Thermal magnetization of the spin-½ anisotropic XY antiferromagnet in a field on the diamond lattice with two types of bond at T = 10

The infinite diamond lattice has sites A and B in each cell (x,y,z). With a bare letter meaning cell 0, the bonds of type 1 are the translates of A–B, A–B(−1,0,0) and A–B(0,−1,0); those of type 2 are the translates of A–B(0,0,−1). Each site has Pauli matrices X, Y, Z, and H is the sum of 2 XᵢXⱼ + YᵢYⱼ over bonds of type 1, XᵢXⱼ + (1/2) YᵢYⱼ over bonds of type 2 and −Zᵢ over sites. Bound ⟨Z₁⟩, where spin 1 is on A, in any equilibrium state at temperature T = 10 that has all of H's symmetries.

Bounds are rounded outwards (lower ones down, upper ones up), unless marked "about". Gaps come from the printed numbers.

In equilibrium no local operator a can lower the free energy, which gives the energy–entropy balance ⟨a†[H,a]⟩/T ≥ ⟨a†a⟩ ln(⟨a†a⟩/⟨aa†⟩). The right side is convex, and so at least its tangent (1 + t)⟨a†a⟩ − c⟨aa†⟩ whenever c ≥ eᵗ.

Number the nearby sites 2 = B, 3 = B(−1,0,0), 4 = B(0,−1,0), 5 = B(0,0,−1), 6 = A(1,0,0), 7 = A(0,1,0), 8 = A(0,0,1). Then [H, X₁] = −2iZ₁Y₂ − 2iZ₁Y₃ − 2iZ₁Y₄ − iZ₁Y₅ − 2iY₁ and [H, Z₁] = −4iY₁X₂ + 2iX₁Y₂ − 4iY₁X₃ + 2iX₁Y₃ − 4iY₁X₄ + 2iX₁Y₄ − 2iY₁X₅ + iX₁Y₅, and so on. Symmetry, with complex conjugation, reduces the averages needed below to m₁ = ⟨Z₁⟩, m₂ = ⟨X₁X₂⟩, m₃ = ⟨Y₁Y₂⟩, m₄ = ⟨Y₁Y₅⟩, m₅ = ⟨X₁X₅⟩, m₆ = ⟨Z₁Z₂⟩, m₇ = ⟨Z₁Y₂Y₃⟩, m₈ = ⟨Z₁Y₂Y₅⟩, m₉ = ⟨Z₁X₂X₃⟩ and m₁₀ = ⟨Z₁X₂X₅⟩. Each inequality is scaled to whole numbers.

For a lower bound:
a = X₂ + iY₂ has ⟨a†a⟩ = 2 − 2m₁, ⟨aa†⟩ = 2 + 2m₁ and ⟨a†[H,a]⟩ = −4 + 4m₁ − 12m₂ − 6m₃ − m₄ − 2m₅, and with t = 1/2, c = 5/3 gives −2 + 202m₁ − 36m₂ − 18m₃ − 3m₄ − 6m₅ ≥ 0.
The positive operator (1 + X₁X₃)(1 + Y₁Y₃) gives 1 + m₂ + m₃ − m₆ ≥ 0.
The positive operator (1 + Z₃)(1 + Z₁) gives 1 + 2m₁ + m₆ ≥ 0.
Added with weights 1, 13, 13, these make 24 + 228m₁ − 23m₂ − 5m₃ − 3m₄ − 6m₅ ≥ 0. As no m exceeds 1 in size, m₁ ≥ −61/228, about −0.268.

For an upper bound:
a = X₂ − iY₂ − X₁ + iY₁ has ⟨a†a⟩ = 4 + 4m₁ − 2m₂ − 2m₃, ⟨aa†⟩ = 4 − 4m₁ − 2m₂ − 2m₃ and ⟨a†[H,a]⟩ = 8 − 4m₁ − 28m₂ − 16m₃ − 2m₄ − 4m₅ − 12m₆ − 8m₇ − 2m₈ − 16m₉ − 4m₁₀, and with t = 1/4, c = 9/7 gives 66 − 738m₁ − 201m₂ − 117m₃ − 14m₄ − 28m₅ − 84m₆ − 56m₇ − 14m₈ − 112m₉ − 28m₁₀ ≥ 0.
a = X₂ − iY₂ + X₁ − iY₁ has ⟨a†a⟩ = 4 + 4m₁ + 2m₂ + 2m₃, ⟨aa†⟩ = 4 − 4m₁ + 2m₂ + 2m₃ and ⟨a†[H,a]⟩ = 8 + 20m₁ − 20m₂ − 8m₃ − 2m₄ − 4m₅ + 12m₆ + 8m₇ + 2m₈ + 16m₉ + 4m₁₀, and with t = 1, c = 11/4 gives 38 − 170m₁ − 5m₂ + 7m₃ − 2m₄ − 4m₅ + 12m₆ + 8m₇ + 2m₈ + 16m₉ + 4m₁₀ ≥ 0.
Added with weights 1, 7, these make 332 − 1928m₁ − 236m₂ − 68m₃ − 28m₄ − 56m₅ ≥ 0. As no m exceeds 1 in size, m₁ ≤ 90/241, about 0.373.

Imposing this for every a on k connected sites, at 12 equally spaced t up to ±1.1, with stationarity and positive density matrices on k + 1 sites, is a semidefinite program. Gaps are relative to the last interval's midpoint, 0.0925.
k | shapes of k sites | unknown averages | m₁ ≥ | m₁ ≤ | gap | time
1 | 1 | 7 | −0.218 | 0.338 | 601% | 0.08 s
2 | 2 | 25 | 0.004 | 0.183 | 194% | 0.3 s
3 | 2 | 220 | 0.032 | 0.153 | 131% | 4 s

At k = 3, the range is [−0.979, 0.979] without the balance inequalities, [−0.001, 0.296] with only the negative t, [0.030, 0.153] with only the positive t, and [0.027, 0.155] with four t up to ±0.9. Leaving out stationarity gives [0.029, 0.154]. At other temperatures, with the t spaced to suit, it is [0.021, 0.029] at T = 40, [0.035, 0.064] at T = 20, [−0.055, 0.325] at T = 5 and [−0.147, 0.498] at T = 5/2.